Barta's bound for the XXZ model on a polyhedron of 4 triangles and 4 quadrilaterals

For 8 spins 1/2, H = Σ (−SᵢˣSⱼˣ − SᵢʸSⱼʸ − 0.5 SᵢᶻSⱼᶻ) over 14 bonds: 1–2, 1–7, 1–8, 2–3, 2–4, 3–4, 3–5, 3–8, 4–5, 4–7, 5–6, 6–7, 6–8, 7–8. Bound the lowest energy E with total Sᶻ = 0, and the step from E to the lowest energy with Sᶻ = 1.

Bounds are rounded outwards (lower ones down, upper ones up) unless marked “about”, and the stars' minima are rounded down. Errors and the step's range come from the printed bounds.

Every exchange element is −1/2, though the graph has odd loops, so E ≥ min Hψ/ψ for any ψ > 0 on the 70 configurations with 4 spins down. If a counts antiparallel bonds, ψ = 1 has Hψ/ψ = −1.75 − 0.25a. As a is at most 12 and averages 14×2×4×4/(8×7) = 8, −4.75 ≤ E ≤ −3.750.

Take ψ = tᵃ with t = 1.05. Exchanging an antiparallel bond's spins adds −½t^(the change in a) to the diagonal energy. The worst configuration at each a:
a | configurations | down spins of the worst | Hψ/ψ
12 | 2 | {1,3,4,6} | 1.25 − ½(2t⁻² + 8t⁻³ + 2t⁻⁴) ≥ −3.936
10 | 8 | {1,3,5,7} | 0.75 − ½(2 + 4t⁻¹ + 4t⁻²) ≥ −3.969
9 | 16 | {1,2,3,6} | 0.5 − ½(t³ + t + 1 + 3t⁻¹ + 2t⁻² + t⁻³) ≥ −3.872
8 | 18 | {1,4,5,7} | 0.25 − ½(2t² + 4t + 2) ≥ −3.953
7 | 16 | {1,2,3,5} | −½(t³ + 2t² + 2t + 1 + t⁻¹) ≥ −3.708
6 | 8 | {1,2,4,7} | −0.25 − ½(4t³ + 2t²) ≥ −3.668
4 | 2 | {2,3,4,5} | −0.75 − ½(2t⁶ + 2t⁴) ≥ −3.306
So E ≥ −3.969. Raising t worsens the row a = 8, and lowering it a = 10. Numerically, those values of a hold 26% and 14% of the true state's weight.

For comparison, a star of d bonds with Sᶻ = m has its lowest level at −Δ/4 − ½√((d+1)²/4 + (Δ² − 1)m²) if |m| ≤ (d − 1)/2, where Δ = −0.5 is the zz coupling. Its polarized states, at Δd/4, lie higher. H is half the sum of the stars of 3 and 4 bonds around every site, with the minima 0.125 − 4/4 and 0.125 − ½√(2.5² − 0.75×0.5²), so E ≥ ½(−4×0.875 − 4×1.107) = −3.964.

The eigenvector certifies −3.79407 ≤ E ≤ −3.79406. Barta's and Rayleigh's bounds, each optimized, with parameters counted after symmetry and errors relative to that upper end:
  tᵃ (1 parameter): −3.960 (4.4%) and −3.7896 (0.12%)
  a factor per bond (4 parameters): −3.923 (3.4%) and −3.7919 (0.057%)
  + pairs at distance 2 (6 parameters): −3.815 (0.55%) and −3.79392 (0.0037%)
  + all pairs (6 parameters): −3.815 (0.55%) and −3.79392 (0.0037%)
Rayleigh's best t is about 1.071, and at its unrounded value Barta's bound is about −4.04.

With 3 spins down, such functions give [−3.6675, −3.66349]. So by them alone the step lies between −3.6675 + 3.79392 = 0.12642 and −3.66349 + 3.815 = 0.15151. That sector's eigenvector certifies [−3.66351, −3.66350], and the two eigenvectors narrow the difference to [0.13055, 0.13057].